Bounds from closed walks for the attractive Hubbard model on a chain with four-rings and five sites per cell at n = 1

Spin-½ electrons move on an infinite one-dimensional lattice with sites A, B, C, D and E in each cell. Each cell's bonds, with the far end's cell offset in brackets, are of four types:
  α: A–B, B–C(1), with t = 1
  β: A–C, with t = 1
  γ: A–E, C–D, with t = 1
  δ: B–B(1), with t = 2
Coordination numbers are 3 for A and C, 4 for B, and 1 for D and E.

  H = −Σ_bonds t T_ij + Σ_sites U d_i,

with T_ij = Σ_σ (c†_iσ c_jσ + h.c.), n_i = n_i↑ + n_i↓ and d_i = n_i↑ n_i↓. Here U = −3. There is n = 1 electron per site, and e is the ground-state energy per site. What do closed walks prove about e and ⟨d⟩?

Bounds are rounded outwards (lower ones down, upper ones up). Gaps come from the printed bounds, as does the percentage after “at least”, which is rounded down.

The Langer–Mattis bound. The lattice is bipartite, so averaging over particle–hole conjugation makes every ⟨n_iσ⟩ = ½. Then b_iσ = (2n_i,−σ − 1)c_iσ has {b, b†} = 1 and ⟨{c, b†}⟩ = 0, so c and b obey Pauli's principle as two orbitals would. Since d = (c†b + b†c)/4 + n_σ/2, H is quadratic in them apart from U/4 per site, and a level ε of the hopping matrix gives the block [[ε, −0.375], [−0.375, 0]] for each spin. Filling the negative levels gives
  e ≥ −0.75 − avg √(ε² + 0.5625),
where avg is the mean over that matrix's spectrum. The Fermi sea in a staggered potential ±Δ, averaged over its sign, has ⟨d_i⟩ = ¼ + m_i², m_i being its staggered shift of ⟨n_i↑⟩. With |U|m² ≥ 2Δm − Δ²/|U|,
  e ≤ −0.75 + Δ²/3 − avg √(ε² + Δ²).

At wave number k the levels solve ε⁵ + (4 cos k)ε⁴ − 5ε³ − (10 cos k)ε² + 3ε + 4 cos k = 0. Let w count the walks of j steps to each site, weighted by the product of their t. Then Σw², averaged over the start, is M_2j = avg ε^2j.
  From A (and likewise C), by j:
    1: 1 on B, C, E. Σw² = 3.
    2: 3 on B(−1), A; 2 on B(1); 1 on D, C(1). Σw² = 24.
    3: 14 on B; 7 on C; 6 on B(−2); 4 on B(2); 3 on A(−1), E, A(1); 2 on C(2); 1 on D(1). Σw² = 329.
    4: 50 on B(−1); 41 on B(1); 24 on A; 18 on C(1); 12 on B(−3); 9 on C(−1); 8 on B(3); 7 on D; 6 on A(−2), A(2); 4 on C(3); 3 on E(−1), E(1); 2 on D(2). Σw² = 5529.
    5: 224 on B; 139 on B(−2); 108 on B(2); 81 on C; 62 on A(−1), A(1); 49 on C(2); 24 on B(−4), E; 18 on C(−2), D(1); 16 on B(4); 12 on A(−3), A(3); 9 on D(−1); 8 on C(4); 6 on E(−2), E(2); 4 on D(3). Σw² = 100388.
  From B, by j:
    1: 2 on B(−1), B(1); 1 on A, C(1). Σw² = 10.
    2: 10 on B; 4 on B(−2), B(2); 3 on C, A(1); 2 on A(−1), C(2); 1 on E, D(1). Σw² = 160.
    3: 33 on B(−1), B(1); 14 on A, C(1); 8 on B(−3), B(3); 6 on C(−1), A(2); 4 on A(−2), C(3); 3 on D, E(1); 2 on E(−1), D(2). Σw² = 2828.
    4: 160 on B; 92 on B(−2), B(2); 50 on C, A(1); 41 on A(−1), C(2); 16 on B(−4), B(4); 14 on E, D(1); 12 on C(−2), A(3); 8 on A(−3), C(4); 6 on D(−1), E(2); 4 on E(−2), D(3). Σw² = 52314.
  From D (and likewise E), by j:
    1: 1 on C. Σw² = 1.
    2: 1 on B(−1), A, D. Σw² = 3.
    3: 3 on B, C; 2 on B(−2); 1 on A(−1), E. Σw² = 24.
    4: 14 on B(−1); 7 on A; 6 on B(1); 4 on B(−3); 3 on C(−1), D, C(1); 2 on A(−2); 1 on E(−1). Σw² = 329.
    5: 50 on B; 41 on B(−2); 24 on C; 18 on A(−1); 12 on B(2); 9 on A(1); 8 on B(−4); 7 on E; 6 on C(−2), C(2); 4 on A(−3); 3 on D(−1), D(1); 2 on E(−2). Σw² = 5529.
    6: 224 on B(−1); 139 on B(1); 108 on B(−3); 81 on A; 62 on C(−1), C(1); 49 on A(−2); 24 on D, B(3); 18 on E(−1), A(2); 16 on B(−5); 12 on C(−3), C(3); 9 on E(1); 8 on A(−4); 6 on D(−2), D(2); 4 on E(−3). Σw² = 100388.
Carried on to j = 6, this gives M_2 = (2 × 3 + 10 + 2 × 1)/5 = 3.6, M_4 = (2 × 24 + 160 + 2 × 3)/5 = 42.8, M_6 = (2 × 329 + 2828 + 2 × 24)/5 = 706.8, M_8 = (2 × 5529 + 52314 + 2 × 329)/5 = 12806, M_10 = 241217.6 and M_12 = 4643990.

In x = ε², the square root has negative even derivatives and positive odd ones. So Gauss's quadrature overestimates its mean, and Radau's, with an extra node at x = 0, underestimates it.
  One Gauss node, at M_2: e ≥ −0.75 − √(3.6 + 0.5625) ≥ −2.7903.
  One Radau node, at M_4/M_2 = 107/9 with weight M_2²/M_4 = 162/535, and Δ = 1.2: −0.75 + 0.48 − (373/535) × 1.2 − (162/535)√(107/9 + 1.44) gives e ≤ −2.2121.
More nodes are zeros of the orthogonal polynomials P_(j+1) = εP_j − a_j P_(j−1), with a_j = 3.6, 373/45, 22270/3357, ≈3.7192, ≈6.1379, ≈5.0134. Numbers marked ≈ are rounded from exact fractions, which the later steps use. An equation with ≈ has rounded coefficients, and the nodes solve the exact one. Each sum is of weight × square root, and its bound is certified from unrounded values.
  Gauss, to M_6: 373x² − 6909x + 8908 = 0 at 1.39429 and 17.12850; 0.85981 × 1.39885 + 0.14019 × 4.20607 ≈ 1.79239, so e ≥ −2.5424.
  Radau, to M_8, Δ = 1.03: 2227x² − 49533x + 151658 = 0 at 3.66600 and 18.57603; 0.45269 × 1.03000 + 0.44043 × 2.17414 + 0.10688 × 4.43136 ≈ 1.89745, so e ≤ −2.2938.
  Gauss, to M_10: x³ − 28.38x² + 181.79x − 146.59 ≈ 0 at 0.93961, 8.04259 and 19.39778; 0.76291 × 1.22561 + 0.15111 × 2.93344 + 0.08598 × 4.46769 ≈ 1.76243, so e ≥ −2.5125.
  Radau, to M_12, Δ = 0.96: x³ − 33.393x² + 293.3x − 488 ≈ 0 at 2.16118, 11.36626 and 19.86594; 0.31671 × 0.96000 + 0.51942 × 1.75578 + 0.09153 × 3.50540 + 0.07234 × 4.55934 ≈ 1.86670, so e ≤ −2.3095.
Walks of 16 steps give −2.5036 ≤ e ≤ −2.3139, and of 24 steps give −2.5005 ≤ e ≤ −2.3160, and of 32 steps give −2.5001 ≤ e ≤ −2.3162, in <0.1 s. By Radau's rule the lower formula is at most −2.4998.

Anderson's bound instead spreads one cell of H − μN over equivalent terms of an operator h on the sites B0 A1 B1 C1 E1 B2, numbered from 1, and takes its lowest level over all particle numbers. Sites are named by position, so B1 is site B of cell 1. The best weights, at μ = −1.5, round to
  h = −0.09 T_14 − 1.91 T_23 − T_24 − 2 T_25 − 1.04 T_13 − 0.96 T_36 − 5.81 d_2 − 0.19 d_4 + 0.44 d_1 − 3.24 d_3 − 0.2 d_6 − 6 d_5 + 2.9 n_2 + 0.1 n_4 − 0.22 n_1 + 1.62 n_3 + 0.1 n_6 + 3 n_5.
With 0, 1, 2, … electrons the lowest levels are about 0.00, −1.38, −3.91, −4.51, −5.371, −5.416, −5.415, −5.408, −5.36, −4.50, −3.91, −1.38, 0.00. The proved minimum gives e ≥ [−5.4163 − 1.5 × 5]/5 ≥ −2.5833. A separate certificate, not shown, has less rounded coefficients, and its own minimum over all particle numbers gives −2.5829.
Below, U varies, and the best bounds' gap is relative to U/2 minus the upper bound.
U | Langer–Mattis | cluster | upper bound | gap
−0.75 | −1.7180 | −1.8635 | −1.6858 | 2.5%
−1.5 | −1.9553 | −2.0837 | −1.8765 | 7.0%
−3 | −2.5001 | −2.5829 | −2.3162 | 23%
−6 | −3.7452 | −3.7557 | −3.5112 | 46%
−12 | −6.4872 | −6.4430 | −6.2849 | 55%
The cluster is better at U = −12. At large |U| the two formulas tend to U/2 − 7.2/|U| and U/2 − 3.6/|U|.

At U = −3, a matrix-product state of bond dimension 100 improves the upper bound to −2.4330, so at least 63% of the gap between the two 32-step bounds lies on the upper side. Thus −2.5001 ≤ e ≤ −2.4330. The lower bound comes from walks of 32 steps, by a separate certificate that is not shown. Since e is concave in U with slope ⟨d⟩, the chord to U = −1.5 gives ⟨d⟩ ≥ (−1.9553 + 2.4330)/1.5 ≥ 0.318, and that to U = −6 gives ⟨d⟩ ≤ (−2.4330 + 3.7452)/3 ≤ 0.438. Uncertified, the lower formula's slope is 0.387, and the best trial state has 0.363.